Charge transfer with four strictly correlated electrons on 7 sites of a triangular lattice

A finite lattice model has four electrons, at most two per site. Along two unit vectors at 60°, the sites are A (0,0), B (3,0), C (0,1), D (1,1), E (2,1), F (0,2), G (2,2):

  A     B
   C D E
    F   G

The softened Coulomb pair energy 200/√(r² + 1) is rounded to w = 141, 100, 89, 71, 63, 55 at squared distances r² = 1, 3, 4, 7, 9, 12. A pair on one site has w = 200. For 0 ≤ x ≤ 1 the mean occupations are ρ = A 0.7, B 1 − x, C 0.8, D x, E x, F 1.1 − x, G 0.4. A plan is a mixture of configurations (lists of occupied sites) with these means, and V(x) is the least mean repulsion of any plan.

The pair energies are
    A   B   C   D   E   F   G
A 200  63 141 100  71  89  55
B     200  71 100 141  71 100
C         200 141  89 141  71
D             200 141 141 100
E                 200 100 141
F                     200  89
G                         200

Lower bounds. For a potential u on the sites, let c be the least of repulsion minus summed u over the 161 configurations. Averaging over a plan gives V(x) ≥ c + Σ u_i ρ_i(x), a line of slope u_D + u_E − u_B − u_F. Each u below is optimal at the stated x, and a configuration that attains c is in brackets.
1. At x = 0, u = (43, 0, 119, 107, 55, 126, 10) has c = 576 − 288 = 288 (ABCF) and Σuρ = 267.9 + 36x, so V ≥ 555.9 + 36x.
2. At x = 1, u = (7, 0, 82, 122, 100, 41, 7) has c = 683 − 311 = 372 (ACDE) and Σuρ = 118.4 + 181x, so V ≥ 490.4 + 181x.
3. Lines 1 and 2 cross at x ≈ 0.45, where u = (21, 3, 103, 103, 70, 63, 0) has c = 501 − 127 = 374 (ABCG) and Σuρ = 169.4 + 107x, so V ≥ 543.4 + 107x.
4. Lines 1 and 3 cross at x ≈ 0.18, where u = (33, 13, 109, 97, 68, 75, 0) has c = 576 − 230 = 346 (ABCF) and Σuρ = 205.8 + 77x, so V ≥ 551.8 + 77x.
5. Lines 2 and 3 cross at x ≈ 0.72, where u = (18, 0, 111, 122, 89, 70, 7) has c = 683 − 340 = 343 (ACDE) and Σuρ = 181.2 + 141x, so V ≥ 524.2 + 141x.
6. Lines 3 and 4 cross at x = 0.28, where u = (33, 15, 116, 104, 70, 75, 0) has c = 576 − 239 = 337 (ABCF) and Σuρ = 213.4 + 84x, so V ≥ 550.4 + 84x.
7. Lines 3 and 5 cross at x ≈ 0.56, where u = (22, 4, 104, 115, 82, 63, 0) has c = 564 − 204 = 360 (ABDF) and Σuρ = 171.9 + 130x, so V ≥ 531.9 + 130x.
8. Lines 2 and 5 cross at x ≈ 0.85, where u = (7, 0, 100, 122, 100, 59, 7) has c = 683 − 329 = 354 (ACDE) and Σuρ = 152.6 + 163x, so V ≥ 506.6 + 163x.
9. Lines 3 and 6 cross at x ≈ 0.30, where u = (22, 4, 105, 104, 70, 64, 0) has c = 501 − 131 = 370 (ABCG) and Σuρ = 173.8 + 106x, so V ≥ 543.8 + 106x.

Upper bounds. At both ends, and wherever the highest line changes, a plan attains it:
x = 0: 0.5 ABCF + 0.3 BCFG + 0.1 ABFF + 0.1 ABFG costs 0.5·576 + 0.3·543 + 0.1·583 + 0.1·467 = 555.9.
Lines 1 and 4, x = 4.1/41 = 0.1: 0.4 ABCF + 0.3 BCFG + 0.1 ABDF + 0.1 ABFG + 0.1 ACEF costs 0.4·576 + 0.3·543 + 0.1·564 + 0.1·467 + 0.1·631 = 559.5.
Lines 4 and 6, x = 1.4/7 = 0.2: 0.3 BCFG + 0.2 ABCF + 0.2 ABDF + 0.2 ACEF + 0.1 ABCG costs 0.3·543 + 0.2·576 + 0.2·564 + 0.2·631 + 0.1·501 = 567.2.
Lines 6 and 9, x = 6.6/22 = 0.3: 0.3 ABDF + 0.3 ACEF + 0.2 BCFG + 0.1 ABCG + 0.1 BCCG costs 0.3·564 + 0.3·631 + 0.2·543 + 0.1·501 + 0.1·584 = 575.6.
Lines 9 and 3, x = 0.4: 0.4 ACEF + 0.2 ABDF + 0.2 BCDG + 0.1 ABCG + 0.1 BCFG costs 0.4·631 + 0.2·564 + 0.2·583 + 0.1·501 + 0.1·543 = 586.2.
Lines 3 and 7, x = 11.5/23 = 0.5: 0.4 ACEF + 0.3 BCDG + 0.2 ABDF + 0.1 ACEG costs 0.4·631 + 0.3·583 + 0.2·564 + 0.1·568 = 596.9.
Lines 7 and 5, x = 7.7/11 = 0.7: 0.3 BCDG + 0.2 ACDE + 0.2 ACEF + 0.2 ADEF + 0.1 ACEG costs 0.3·583 + 0.2·683 + 0.2·631 + 0.2·642 + 0.1·568 = 622.9.
Lines 5 and 8, x = 17.6/22 = 0.8: 0.3 ACDE + 0.3 ADEF + 0.2 BCDG + 0.1 ACEG + 0.1 CCEG costs 0.3·683 + 0.3·642 + 0.2·583 + 0.1·568 + 0.1·661 = 637.
Lines 8 and 2, x = 16.2/18 = 0.9: 0.4 ACDE + 0.2 ADEF + 0.2 CDEG + 0.1 ACEG + 0.1 BCDG costs 0.4·683 + 0.2·642 + 0.2·683 + 0.1·568 + 0.1·583 = 653.3.
x = 1: 0.5 ACDE + 0.3 CDEG + 0.1 ADEF + 0.1 ADEG costs 0.5·683 + 0.3·683 + 0.1·642 + 0.1·608 = 671.4.
Mixing neighbouring plans attains it in between, so V is exact throughout. Its greatest sag below its end-to-end chord is 16.75, and relative to that the largest gap was 117% with 2 lines, 31% with 3 or 4, 8.9% with 5 or 6, 5.9% with 7 and 0.57% with 8.

At a kink two potentials are optimal, so their difference stops a combination of counts n from fluctuating:
x | slope | in every optimal plan
0.1 | 36 → 77 | 23n(BE) − 41n(F) = −18
0.2 | 77 → 84 | 7n(CD) + 2n(BE) = 9
0.3 | 84 → 106 | n(DEG) = 1
0.4 | 106 → 107 | n(EG) − n(C) = 0
0.5 | 107 → 130 | 11n(DE) − n(FG) = 10
0.7 | 130 → 141 | n(AB) = 1
0.8 | 141 → 163 | 2n(E) + n(BDG) = 3
0.9 | 163 → 181 | n(CF) = 1
For any bias b between 36 and 77, V(x) − bx is least at x = 0.1.